BeB⁸⁺ at a bond length of 0.25: bounding the electron's mean position along the axis from both sides by a moment bootstrap

An electron moves around two fixed nuclei on the z axis: A, of charge 5, at z = −0.125, and B, of charge 4, at z = 0.125. The boron nucleus is A, not B. The electron's distances are a from A and b from B. E is the ground-state energy. In atomic units, without the constant Coulomb energy between A and B,
  H = −∇²/2 + V, with V = −5/a − 4/b.
Take it as known from a trial state that E ≤ −28.4035. The trial state's other means are not bounds, however. The task is to bound the electron's mean position along the axis in the exact state, without a basis set.

The configurations are |a − b| ≤ 0.25 ≤ a + b. Let c = (a² + b² − 0.0625)/(2ab), the cosine of the angle between the directions to A and B. The lowest state is unique and has no nodes, so it is a function of a and b. With Δ = ∇²,
  |∇a|² = 1, |∇b|² = 1, ∇a·∇b = c, Δa = 2/a, Δb = 2/b.
The quantity to bound is the mean of O = 2a² − 2b². In the trial state, which comes from a large variational calculation, this mean is about −0.0248 (computed).

Let ψ be the lowest state, ⟨X⟩ the mean of X with weight |ψ|², and g = ∇ ln ψ. For any function f, ⟨f(H − E)⟩ = 0, which after integrating by parts reads
  ⟨f|g|²/2 + f(V − E) − Δf/4⟩ = 0.
For any vector field Y, integrating by parts gives
  ⟨Y·g + div Y/2⟩ = 0,
where div(h∇v) = ∇h·∇v + hΔv. Here Y and ∇f must stay bounded near the charges, have no jumps, and grow at most like a power, so that no boundary term is left. The bootstrap keeps a few of these identities, forgets that they come from a wave function, and allows any probability distribution of the configuration and of g that satisfies them. The bound is the most extreme mean of any allowed distribution. An identity that this distribution already satisfies can't improve it alone. One that it violates may not either, if other distributions tie with it. To prove a bound, add the identities with multipliers, so that f and Y become sums. Completing the square in g gives
  ⟨f(V − E) − Δf/4 + div Y/2 − |Y|²/(2f)⟩ ≤ 0, provided that f ≥ 0.
As f ≥ 0, this stays true with E raised to −28.4035. Call the function in these brackets U. Then if O + U ≥ C everywhere, ⟨O⟩ ≥ C, and if O − U ≤ C everywhere, ⟨O⟩ ≤ C. “Proved” means that this was verified rigorously for all configurations by Bernstein subdivision. Proved bounds are rounded outwards. Limits are for ε → 0⁺, and a vanishing probability can still add to a mean that is large there. The distributions are rounded, so they meet even the kept identities only to within about 3% of their terms.

Each round scans a list of 28 simple identities (27 for the upper bound) for single additions, taking each f with its matching Y. It also looks for groups, by adding all the identities up to some degree and, if they gain, dropping the least useful in turn. It sets aside additions that gain too little, are numerically doubtful, or would bring more than 6 new identities or 14 in all. Of the rest it keeps the one with the largest estimate of ln(old gap/new gap)/(n + 1), even if another has a better bound. Here n is the number of identities added, and the gap is to the trial state's mean of O. Any other additions shown are picked afterwards, and only if their bounds are worse and don't nearly tie. The tests on the distributions also come afterwards, and play no part in the choice.

First the lower bound. Start with (1), (2) and (3):
  (1) f = 1: ⟨|g|²⟩/2 − 5⟨1/a⟩ − 4⟨1/b⟩ − E = 0.
  (2) Y = ∇a: ⟨∇a·g⟩ + ⟨1/a⟩ = 0.
  (3) Y = ∇b: ⟨∇b·g⟩ + ⟨1/b⟩ = 0.
No bound is found with these alone, so the search first adds (4) and (5):
  (4) f = b: ⟨b|g|²⟩/2 − ⟨1/b⟩/2 − 4 − 5⟨b/a⟩ − E⟨b⟩ = 0.
  (5) Y = b∇a: ⟨b∇a·g⟩ + ⟨b/a⟩ + ⟨c⟩/2 = 0.
With f = 0.008 + 0.1b and Y = (0.017 + 0.6b)∇a + 0.096∇b, ⟨O⟩ ≥ −0.163 is proved.
The allowed distribution with the smallest ⟨O⟩ is about this one (computed), which no wave function has:
  probability 0.66 at a = 0.167, b = 0.417 (on the axis, on the side of A), with g = −5.38∇a − 1.93∇b
  probability 0.34 at a = 0.225, b = 0.064 (on the side of B), with g = −3.85∇a − 6.67∇b

Round 1. Some of the candidate identities, tested on this distribution with E = −28.4035:
  (6) f = a: ⟨a|g|²⟩/2 − ⟨1/a⟩/2 − 5 − 4⟨a/b⟩ − E⟨a⟩ = 0.
    Here the left side is 4.68 − 2.73 − 5.00 − 5.84 + 5.30 ≈ −3.59.
  (7) Y = a∇a: ⟨a∇a·g⟩ + 3/2 = 0.
    Here the left side is −0.96 + 1.50 ≈ 0.54.
  (8) Y = a∇b: ⟨a∇b·g⟩ + ⟨a/b⟩ + ⟨c⟩/2 = 0.
    Here the left side is −1.24 + 1.46 + 0.28 ≈ 0.50.
  (9) Y = b∇b: ⟨b∇b·g⟩ + 3/2 = 0.
    Here the left side is −2.13 + 1.50 ≈ −0.63.
Adding identities to those kept so far would give (computed):
  (6), (7) and (8): ⟨O⟩ ≥ −0.130
  (9): ⟨O⟩ ≥ −0.107
  (8): ⟨O⟩ ≥ −0.138
  (7): ⟨O⟩ ≥ −0.150
Keep (9). With f = 0.0222 + 0.0901b and Y = (0.049 + 0.7b)∇a + (0.16 − 0.17b)∇b, ⟨O⟩ ≥ −0.108 is proved.
The allowed distribution with the smallest ⟨O⟩ is about this one (computed), which no wave function has:
  probability 0.645 at a = 0.131, b = 0.275 (on the side of A), with g = −5.14∇a − 2.41∇b
  probability 0.29 at a = 0.272, b = 0.107 (on the side of B), with g = −3.89∇a − 4.45∇b
  probability 0.065 at a = 0.95, b = 1.2 (on the axis, on the side of A), with g = −6.82∇a + 0.34∇b

Round 2. Some of the candidate identities, tested on this distribution with E = −28.4035:
  (6) as above.
    Here the left side is 5.01 − 3.03 − 5.00 − 4.38 + 6.39 ≈ −1.01.
  (7) as above.
    Here the left side is −1.37 + 1.50 ≈ 0.13.
  (8) as above.
    Here the left side is −1.26 + 1.10 + 0.23 ≈ 0.07.
  (10) f = b²: ⟨b²|g|²⟩/2 − 3/2 − 5⟨b²/a⟩ − 4⟨b⟩ − E⟨b²⟩ = 0.
    Here the left side is 3.09 − 1.50 − 2.42 − 1.15 + 4.14 ≈ 2.16.
  (11) f = ab: ⟨ab|g|²⟩/2 − ⟨a/b⟩/2 − ⟨b/a⟩/2 − 4⟨a⟩ − 5⟨b⟩ − ⟨c⟩/2 − E⟨ab⟩ = 0.
    Here the left side is 2.26 − 0.55 − 0.78 − 0.90 − 1.43 − 0.23 + 3.00 ≈ 1.37.
  (12) Y = ab∇a: ⟨ab∇a·g⟩ + 3⟨b⟩/2 + ⟨ac⟩/2 = 0.
    Here the left side is −0.671 + 0.430 + 0.064 ≈ −0.177.
  (13) Y = ab∇b: ⟨ab∇b·g⟩ + 3⟨a⟩/2 + ⟨bc⟩/2 = 0.
    Here the left side is −0.637 + 0.338 + 0.082 ≈ −0.217.
Adding identities to those kept so far would give (computed):
  (6), (7), (8) and (10): ⟨O⟩ ≥ −0.047
  (11), (12) and (13): ⟨O⟩ ≥ −0.100
  (8): ⟨O⟩ ≥ −0.106
  (7): ⟨O⟩ ≥ −0.106
Keep (6), (7), (8) and (10). Leaving one of them out would give, for example (computed):
  (6), (7) and (8) alone: ⟨O⟩ ≥ −0.103
  (6), (7) and (10) alone: ⟨O⟩ ≥ −0.065
With f = 0.08157 − 0.063a + 0.051b + 0.05b² and Y = (0.2846 − 0.4a + 0.69b)∇a + (0.238 + 0.25a − 0.3b)∇b, ⟨O⟩ ≥ −0.048 is proved.
The allowed distribution with the smallest ⟨O⟩ is left out, because once rounded it would make an addition that gains look useless.

Round 3. Some of the candidate identities:
  (14) Y = a²∇b: ⟨a²∇b·g⟩ + ⟨a²/b⟩ + ⟨ac⟩ = 0.
  (15) Y = b²∇a: ⟨b²∇a·g⟩ + ⟨b²/a⟩ + ⟨bc⟩ = 0.
  (16) Y = b²∇b: ⟨b²∇b·g⟩ + 2⟨b⟩ = 0.
  (17) f = a³: ⟨a³|g|²⟩/2 − 3⟨a⟩ − 4⟨a³/b⟩ − 5⟨a²⟩ − E⟨a³⟩ = 0.
  (18) Y = a³∇a: ⟨a³∇a·g⟩ + 5⟨a²⟩/2 = 0.
  (19) Y = a³∇b: ⟨a³∇b·g⟩ + ⟨a³/b⟩ + 3⟨a²c⟩/2 = 0.
  (20) f = ab²: ⟨ab²|g|²⟩/2 − 3⟨a⟩/2 − ⟨b²/a⟩/2 − 4⟨ab⟩ − 5⟨b²⟩ − ⟨bc⟩ − E⟨ab²⟩ = 0.
  (21) Y = ab²∇a: ⟨ab²∇a·g⟩ + 3⟨b²⟩/2 + ⟨abc⟩ = 0.
  (22) Y = ab²∇b: ⟨ab²∇b·g⟩ + 2⟨ab⟩ + ⟨b²c⟩/2 = 0.
Adding identities to those kept so far would give (computed):
  (14): ⟨O⟩ ≥ −0.0466
  (11), (12) and (13): ⟨O⟩ ≥ −0.0431
  (15) and (16): ⟨O⟩ ≥ −0.0409
  (17), (18) and (19): no gain (meaning under about 1% of what is left to gain)
  (15): ⟨O⟩ ≥ −0.0433
  (20), (21) and (22): ⟨O⟩ ≥ −0.0457
  (16): ⟨O⟩ ≥ −0.0458
Keep (15) and (16). With f = 0.07563 − 0.0695a + 0.0001b + 0.17b² and Y = (0.275 − 0.4a + 0.34b + 0.6b²)∇a + (0.185 + 0.2a − 0.23b + 0.3b²)∇b, ⟨O⟩ ≥ −0.0415 is proved.
One more round was tried, but did not end in a better proved bound.

Now the upper bound. Start with (1), (2) and (3).
No bound is found with these alone, so the search first adds (6) and (8).
With f = 0.0067 + 0.077a and Y = 0.09∇a + (0.009 + 0.4a)∇b, ⟨O⟩ ≤ 0.12 is proved.
The allowed distribution with the largest ⟨O⟩ is about this one (computed), which no wave function has:
  probability 0.54 at a = 0.43, b = 0.18 (on the axis, on the side of B), with g = −2.26∇a − 4.55∇b
  probability 0.46 at a = 0.083, b = 0.231 (on the side of A), with g = −6.87∇a − 3.22∇b

Round 1. Some of the candidate identities, tested on this distribution with E = −28.4035:
  (7) as above.
    Here the left side is −1.84 + 1.50 ≈ −0.34.
  (4) as above.
    Here the left side is 5.17 − 2.50 − 4.00 − 7.53 + 5.78 ≈ −3.08.
  (5) as above.
    Here the left side is −1.37 + 1.51 + 0.26 ≈ 0.40.
  (9) as above.
    Here the left side is −0.96 + 1.50 ≈ 0.54.
Adding identities to those kept so far would give (computed):
  (7): ⟨O⟩ ≤ 0.073
  (4), (5) and (9): ⟨O⟩ ≤ 0.090
  (5): ⟨O⟩ ≤ 0.095
Keep (7). With f = 0.025 + 0.057a and Y = (0.19 − 0.24a)∇a + (0.033 + 0.5a)∇b, ⟨O⟩ ≤ 0.077 is proved.
The allowed distribution with the largest ⟨O⟩ is about this one (computed), which no wave function has:
  probability 0.574 at a = 0.13, b = 0.258 (on the side of A), with g = −4.9∇a − 3.02∇b
  probability 0.36 at a = 0.306, b = 0.133 (on the side of B), with g = −2.75∇a − 4.38∇b
  probability 0.066 at a = 0.69, b = 0.44 (on the axis, on the side of B), with g = −0.38∇a − 5.88∇b
  probability 0.094ε at a = 0.25 + ε, b = ε (at B), with g = −3.31∇a − 4.03∇b
  probability 0.039ε at a = 1/ε + 0.25, b = 1/ε (far away, on the axis, on the side of B), with g = 4.21∇a − 8.77∇b

Round 2. Some of the candidate identities, tested on this distribution with E = −28.4035:
  (5) as above.
    Here the left side is −1.48 + 1.34 + 0.23 ≈ 0.09.
  (9) as above.
    Here the left side is −1.32 + 1.50 ≈ 0.18.
  (4) as above.
    Here the left side is 5.10 − 2.59 − 4.00 − 6.69 + 7.50 ≈ −0.68.
  (23) f = a²: ⟨a²|g|²⟩/2 − 3/2 − 4⟨a²/b⟩ − 5⟨a⟩ − E⟨a²⟩ = 0.
    Here the left side tends to +∞.
  (24) Y = a²∇a: ⟨a²∇a·g⟩ + 2⟨a⟩ = 0.
    Here the left side tends to −∞.
  (14) as above.
    Here the left side tends to −∞.
Adding identities to those kept so far would give (computed):
  (9): ⟨O⟩ ≤ 0.070
  (4), (5) and (9): ⟨O⟩ ≤ 0.070
  (14), (23) and (24): ⟨O⟩ ≤ 0.047
  (5), (9) and (23): ⟨O⟩ ≤ 0.008
Keep (5), (9) and (23). Leaving one of them out would give, for example (computed):
  (5) and (9) alone: ⟨O⟩ ≤ 0.070
  (5) and (23) alone: ⟨O⟩ ≤ 0.030
With f = 0.10355 + 0.003a + 0.06a² and Y = (0.3755 − 0.5a + 0.63b)∇a + (0.29 + 0.6a − 0.3b)∇b, ⟨O⟩ ≤ 0.009 is proved.
The allowed distribution with the largest ⟨O⟩ is about this one (computed), which no wave function has:
  probability 0.3 at a = 0.097, b = 0.239 (on the side of A), with g = −4.57∇a − 2.65∇b
  probability 0.29 at a = 0.456, b = 0.302 (on the side of B), with g = −2.88∇a − 4.03∇b
  probability 0.24 at a = 0.248, b = 0.094 (on the side of B), with g = −2.88∇a − 3.8∇b
  probability 0.17 at a = 0.243, b = 0.477 (on the side of A), with g = −5.14∇a − 2.71∇b

Round 3. Some of the candidate identities, tested on this distribution with E = −28.4035:
  (12) as above.
    Here the left side is −0.459 + 0.394 + 0.083 ≈ 0.018.
  (11) as above.
    Here the left side is 1.66 − 0.64 − 0.68 − 1.05 − 1.31 − 0.24 + 2.05 ≈ −0.21.
  (13) as above.
    Here the left side is −0.456 + 0.393 + 0.082 ≈ 0.019.
  (4) as above.
    Here the left side is 5.78 − 2.56 − 4.00 − 6.78 + 7.47 ≈ −0.09.
Adding identities to those kept so far would give (computed):
  (12): ⟨O⟩ ≤ 0.004
  (11), (12) and (13): ⟨O⟩ ≤ −0.003
  (4): ⟨O⟩ ≤ 0.006
Keep (11), (12) and (13). Leaving one of them out would give, for example (computed):
  (11) and (12) alone: ⟨O⟩ ≤ 0.001
  (11) and (13) alone: ⟨O⟩ ≤ 0.000
With f = 0.05475 + 0.057a + 0.094a² − 0.08ab and Y = (0.2614 − 0.21a + 0.15b + 0.4ab)∇a + (0.118 + 0.69a − 0.03b − 0.5ab)∇b, ⟨O⟩ ≤ −0.001 is proved.
The allowed distribution with the largest ⟨O⟩ is about this one (computed), which no wave function has:
  probability 0.349 at a = 0.4, b = 0.34 (on the side of B), with g = −3.46∇a − 3.86∇b
  probability 0.31 at a = 0.094, b = 0.25 (on the side of A), with g = −4.89∇a − 2.77∇b
  probability 0.25 at a = 0.249, b = 0.092 (on the side of B), with g = −3.18∇a − 3.78∇b
  probability 0.074 at a = 0.34, b = 0.53 (on the side of A), with g = −4.84∇a − 3.49∇b
  probability 0.017 at a = 0.1, b = 0.35 (on the axis, on the side of A), with g = −5.24∇a − 2.71∇b

Round 4. Some of the candidate identities, tested on this distribution with E = −28.4035:
  (24) as above.
    Here the left side is −0.507 + 0.516 ≈ 0.009.
  (4) as above.
    Here the left side is 6.09 − 2.59 − 4.00 − 6.94 + 7.51 ≈ 0.07.
  (10) as above.
    Here the left side is 2.11 − 1.50 − 1.99 − 1.06 + 2.41 ≈ −0.03.
  (15) as above.
    Here the left side is −0.559 + 0.397 + 0.154 ≈ −0.008.
  (16) as above.
    Here the left side is −0.528 + 0.529 ≈ 0.001.
Adding identities to those kept so far would give (computed):
  (24): ⟨O⟩ ≤ −0.0069
  (4): ⟨O⟩ ≤ −0.0056
  (10), (15) and (16): ⟨O⟩ ≤ −0.0040
  (15): no gain
Keep (24). With f = 0.07396 + 0.025a + 0.154a² − 0.13ab and Y = (0.3247 − 0.424a + 0.2b + 0.4a² + 0.3ab)∇a + (0.165 + 0.72a − 0.06b − 0.8ab)∇b, ⟨O⟩ ≤ −0.0062 is proved.

Together, −0.0415 ≤ ⟨O⟩ ≤ −0.0062.